Five neutrons in the 0i13/2 shell with a schematic force: bounds on the ground state

Five neutrons occupy one j = 13/2 orbit, a finite basis of 14 states. In MeV,
H = 2 n₀ − 2 n₂ − n₆ − n₈ + n₁₀ + 2 n₁₂,
where n_J counts the pairs of angular momentum J = 0, 2, …, 12. Bound E, the lowest of the 102 levels with any total spin I.

Bounds are rounded outwards (lower ones down, upper ones up), and the certificate's collected terms down. Gaps and percentages come from the printed numbers.

⟨H⟩ depends only on the mean n_J ≥ 0, so minimizing it under any conditions that every state obeys bounds E from below. There are 5·4/2 = 10 pairs, so E ≥ 10·(−2) = −20. That minimum has n₂ = 10.

The square of the rank-k multipole operator (k = 1, …, 13) can't be negative. Recoupled into pairs, it is G_k = 5 + 2 Σ R_k(J) n_J ≥ 0, with R_k(J) = −14{13/2 13/2 J; 13/2 13/2 k} (a 6j symbol). With v particles unpaired (the seniority), the quasi-spin Casimir gives n₀ = (5 − v)(11 − v)/28. The levels divide into 1 with v = 1, 20 with v = 3 and 81 with v = 5, so n₀ ≤ 10/7.

Of these 14 inequalities the minimum violates five. Each step imposes the violated one that raises the bound most. Only the closest runners-up are named, and bounds come from the unrounded minima.
1. G₁ = 5 − (390 n₀ + 366 n₂ + 310 n₄ + 222 n₆ + 102 n₈ − 50 n₁₀ − 234 n₁₂)/195 is −13.8 there. Imposing G₁ ≥ 0 gives E ≥ −9.60, at n₈ ≈ 9.866 and n₁₂ ≈ 0.1339. In its place, G₁₃ (which was −8.0) would give −13.81, G₁₀ (which was −4.6) would give −14.55 and G₃ (which was −8.0) would give −16.24.
2. G₁₀ = 5 + (50388 n₀ − 24225 n₂ + 14877 n₄ − 2910 n₆ − 17610 n₈ − 3607 n₁₀ − 117 n₁₂)/25194 is −1.90 there. Imposing G₁₀ ≥ 0 gives E ≥ −7.16, at n₆ ≈ 2.28, n₈ ≈ 6.77 and n₁₂ ≈ 0.949. In its place, G₅ (which was −2.0) would give −8.01, G₂ (which was −3.0) would give −8.31 and G₉ (which was −1.0) would give −8.92.
3. G₂ = 5 + (260 n₀ + 213 n₂ + 115 n₄ − 6 n₆ − 106 n₈ − 125 n₁₀ + 13 n₁₂)/130 is −0.53 there. Imposing G₂ ≥ 0 gives E ≥ −6.97, at n₂ ≈ 0.190, n₆ ≈ 2.22, n₈ ≈ 6.52 and n₁₂ ≈ 1.07. In its place, G₅ (which was −0.42) would give −7.04.
4. G₅ = 5 − (184756 n₀ + 39083 n₂ − 81415 n₄ − 2886 n₆ + 64614 n₈ − 60159 n₁₀ + 73931 n₁₂)/92378 is −0.43 there. Imposing G₅ ≥ 0 gives E ≥ −6.74, at n₂ ≈ 0.304, n₆ ≈ 2.07, n₈ ≈ 6.31, n₁₀ ≈ 0.364 and n₁₂ ≈ 0.948.
Now all 14 hold. For a certificate, subtract the conditions with rounded multipliers, collect terms, and give all 10 pairs the lowest coefficient:
H ≥ H − 1.437 G₁ − 0.3568 G₁₀ − 0.3621 G₂ − 0.5439 G₅
≥ −13.4990 + 4.5240 n₀ + 0.6770 n₂ + 1.2741 n₄ + 0.6769 n₆ + 0.6767 n₈ + 0.6765 n₁₀ + 0.6763 n₁₂
≥ −13.4990 + 10·0.6763 ≥ −6.74.
Leaving out one group at a time, the linear program falls to −14.55 without the odd-rank G_k and to −8.01 without the even-rank G_k, and can spare seniority.

Trial states in this sector bound E from above. The one of seniority 1, with n_J ≈ 1.43, 0.48, 0.86, 1.24, 1.62, 2.00, 2.38, gives E ≤ 5.81. The best vector in 102 determinants (10 ms), with n_J ≈ 0.02, 0.64, 1.09, 1.13, 4.57, 1.15, 1.40, gives E ≤ −3.00. The best vector's excess of 3.74 MeV over −6.74 comes from the certificate's terms (multiplier times value in the unrounded state), led by 0.5439·2.12 for G₅ (31%), 0.3621·2.30 for G₂ (22%), 0.5978·1.09 for n₄ (17%), 0.3568·1.56 for G₁₀ (15%) and 1.437·0.323 for G₁ (12%).

For O of the form a†a†a† (T1) or a†a†a (T2), the three-body terms of O†O + OO† ≥ 0 cancel, which leaves 34 matrix conditions on the n_J, of size ≤ 7. Step 4 violates 13, above all T2 at rank 7/2. That one implies −38 n₀ − 47 n₂ + 200 n₄ + 46 n₆ − 44 n₈ + 83 n₁₀ − 33 n₁₂ ≥ 0, where step 4 has −198, and this cut alone gives −5.39. With all 34, a minimum (uncertified) has n_J ≈ 0.00, 0.32, 0.90, 1.60, 5.09, 1.06, 1.03.
conditions | E ≥ | gap | time
sum rules | −20.00 | 256% | <1 ms
linear program | −6.74 | 56% | 1 ms
+ T1 | −6.70 | 56% | 20 ms
+ T2 | −4.21 | 18% | 60 ms
Gaps to the upper bound are shares of the 6.63 MeV of binding below 3.63, the mean energy of all states. So −4.21 ≤ E ≤ −3.00 MeV, with the lower bound from the T2 row, whose own certificate isn't printed.

For neighbouring particle numbers, the two lower bounds and the upper one are:
neutrons | levels | linear program | + T1, T2 | E ≤
3 | 21 | −4.06 | −3.88 | −3.00
4 | 55 | −6.41 | −4.68 | −3.89
5 | 102 | −6.74 | −4.21 | −3.00
6 | 151 | −6.05 | −3.04 | −1.84
7 | 169 | −4.56 | −0.91 | 0.46
The second difference E(4) + E(6) − 2E(5) is therefore between −1.72 and 2.69 MeV. Its sign is left open.